Ground state of 12 particles with the Riesz repulsion 1/r⁶ in a 3D harmonic trap

12 identical classical particles move in 3 dimensions, each with the energy U = ρ²/2 at distance ρ from the centre. Each of the 66 pairs adds v = 1/r⁶, with r the straight-line distance. Enclose the lowest energy E₀ over all configurations.

Bounds, including the cost of any other n, are rounded outwards (lower ones down, upper ones up). Gaps come from the printed bounds.

The tangent in r² at r = 1.71 gives v ≥ 0.15998 − 0.041035r² (rounded outwards). As Σ_pairs r² ≤ 12 Σρ², each particle is left with U − 0.49242ρ² ≥ 0, and E₀ ≥ 10.55.

The best of 600 numerical descents (point group C5v), with its particles grouped by ρ, and with distances and energies from the unrounded positions:
particles | ρ | nearest r | ΣU | Σv within
1 | 0.1 | 1.398 | 0.005 | 0
11 | 1.36 to 1.45 | 1.4 to 1.46 | 11.00 | 2.31
Pairs between rows add 1.36. The total, verified and rounded up, gives E₀ ≤ 14.68.

Let K(x, x′) = Σ_m K_m(ρ, ρ′) P_m(cos γ), with Legendre polynomials of the angle γ at the centre. If each K_m is a positive semidefinite form in a few functions of ρ, then Σ_ij K, with i = j included, is a sum of squares. Subtracting it and sharing the one-body terms among the pairs gives E₀ ≥ 66 min [v − 2K(x, x′) + W(x) + W(x′)] with W = [U − K(x, x)]/11. With functions adapted to the trial configuration above, a semidefinite program picks K at sampled positions, and the minimum is then bounded rigorously on small cells, and far out by the growth of U. Its dual, the relaxed optimum, is a pair distribution that no configuration need have. The table gives its (uncertified) particle count and mean ρ in zones cut midway between the rows above. Gaps are relative to 12a|v′(a)| = 9.16, with a = 1.41 the median nearest distance.
functions for m = 0, 1, … | relaxed optimum | lower bound | gap | seconds
3 1 1 | 0.89 at 0.17, 11.11 at 1.2 | 11.47 | 35% | 4.6
4 2 1 1 | 0.03 at 0.32, 11.97 at 1.23 | 12.97 | 19% | 4.7
4 2 2 1 1 1 | 0.73 at 0.07, 11.27 at 1.35 | 14.11 | 6.2% | 5.3
5 3 3 2 2 1 1 1 | 0.99 at 0.02, 11.01 at 1.4 | 14.48 | 2.2% | 6.7
5 4 3 3 2 2 2 1 1 0 1 | 0.98 at 0.01, 11.02 at 1.4 | 14.48 | 2.2% | 6.1

A harmonic costs nothing on a thin shell where its own sum vanishes. On the trial's largest row, the unrounded angles give Σ_ij P_m(cos γ) = 0.05, 0.33, 0.74, 1.67, 7.19, 45.73, 2.01, 0.67, 4.6, 11.11 for m = 1 to 10. Of the best kernel's gap of 0.20 (with shares from unrounded values), 69% is the trial's Σ_ij K, led by m = 3 (24%), m = 4 (22%), m = 2 (16%) and m = 1 (4%). Passing from sampled positions to whole cells loses 2%, and the rest is pairs above the minimum.

The number n of particles with ρ < 0.75 is 1 in the trial and 0.98 in the best kernel's relaxed optimum. Once n is fixed, pairs with two, one or no particles there can have separate minima. For n = 1 a new kernel gives 11 × 0.22039 + 55 × 0.21936 ≥ 14.48. One more kernel is made for n = 0 and one for n = 2 to 12 together (23 s in all), and each n takes the best bound from any kernel, the earlier ones included:
n | E, at least
0 | 14.73
1 | 14.48
2 | 14.72
3 | 14.98
4 to 12 | 15.23
Every ground state thus has n = 1, and any other n costs at least 0.04 more. In all, 14.48 ≤ E₀ ≤ 14.68, a gap of 2.2% against the tangent's 45%.